Two spin-½ fermions in a double well, in one dimension

Two spin-½ fermions (ħ = m = 1) move in the continuum on the whole line, in the potential v(x) = −3 exp(−(x + 1.25)²) − 3 exp(−(x − 1.25)²). They have the Gaussian repulsion w(r) = 0.5 exp(−r²). E is the lowest singlet, and E′ the lowest triplet.

Bounds, including those on v, orbital energies and Onsager's cost, are rounded outwards (lower ones down, upper ones up). Gaps come from the printed numbers.

Cutting the line at ±6 with Neumann conditions can only lower E, and v ≥ −0.001 outside. With one or two particles out there, their repulsion dropped and the rest bounded as below, the energy is at least −2.128 − 0.001 = −2.129 or −2 × 0.001 = −0.002. So a lower bound for |x| < 6 holds on the whole line, up to −2.129.

Inside the cuts, orbitals 1 to 3 have energies of at least −2.1272, −1.8928, −0.6214. Dropping w gives E ≥ −2 × 2.1272 = −4.2544.

Onsager: w is positive definite, so the two particles with countercharges 0.8 and 0.8 at −1.25 and 1.25 have energy ≥ 0, self-terms included. In place of their repulsion, v gains 0.8w(|x + 1.25|) + 0.8w(|x − 1.25|), at a cost of ½(2 + 0.8² + 0.8²)w(0) + 0.64w(2.5) ≤ 0.821. The new levels inside the cuts give E ≥ −2 × 1.815 − 0.821 = −4.451, worse than dropping w.

A preliminary trial state gives E ≤ −4.11. Bazley's inequality w ≥ P[P(w + c)⁻¹P]⁻¹P − c holds for any projection P and shift c > 0. If P keeps the orbital products with energy under the cutoff −4.11 + c, all others stay at or above −4.11, and a finite matrix gives the bound. For the orbitals (1,1) alone, ⟨w⟩ ≈ 0.185 would become 1/2.377 − 0.3 ≈ 0.121 at c = 0.3. The cutoff −3.81 keeps (1,1) and (1,2), where 1/(w + 0.3) ≈ [[2.377, 0], [0, 1.730]]. From unrounded entries and orbital energies, H becomes [[−4.134, 0], [0, −3.742]], which gives −4.134. The final trial state's main configurations in the first eight orbitals have these uncertified weights.
orbitals | energy | in that matrix's lowest state | in the final trial state
(1,1) | −2 × 2.1272 = −4.2544 | 1.0000 | 0.9181
(2,2) | −2 × 1.8928 = −3.7856 | left out | 0.0804
(1,3) | −2.1272 − 0.6214 = −2.7486 | left out | 0.0010
(3,3) | −2 × 0.6214 = −1.2428 | left out | 0.0003
all others | – | under 0.0005 | 0.0002

Rayleigh–Ritz with walls at ±6 gives upper bounds, and gaps are relative to w's effect, 0.137.
c | cutoff | Neumann states | lower | upper | gap | time
0.3 | −3.81 | 2 | −4.134 | −4.069 | 47% | 60 ms
2 | −2.11 | 6 | −4.1184 | −4.1159 | 1.8% | 60 ms
3 | −1.11 | 15 | −4.11774 | −4.11714 | 0.44% | 70 ms
5 | 0.89 | 38 | −4.11756 | −4.11741 | 0.11% | 80 ms
10 | 5.89 | 100 | −4.1175235 | −4.1175160 | 0.0055% | 80 ms
So −4.1175235 ≤ E ≤ −4.1175160. The trial state has ⟨w⟩ ≈ 0.0959 and largest natural occupations 1.838, 0.161, 0.001, under 0.001, with 1.00 and 1.00 particles nearest to x = −1.25 and 1.25.

The same method encloses the other state.
state | bound without w (inside the cuts) | main orbitals and weight | lower | upper | minus E
lowest triplet | −4.0200 | (1,2), over 99% | −3.9976846 | −3.9976777 | [0.1198314, 0.1198458]

Other repulsions give:
w | E | E′ − E
0.05 exp(−r²) | [−4.23632, −4.23631] | [0.21872, 0.21874]
0.125 exp(−r²) | [−4.21130, −4.21128] | [0.19715, 0.19718]
0.25 exp(−r²) | [−4.17462, −4.17461] | [0.16611, 0.16614]
0.75 exp(−r²) | [−4.07649, −4.07648] | [0.08903, 0.08905]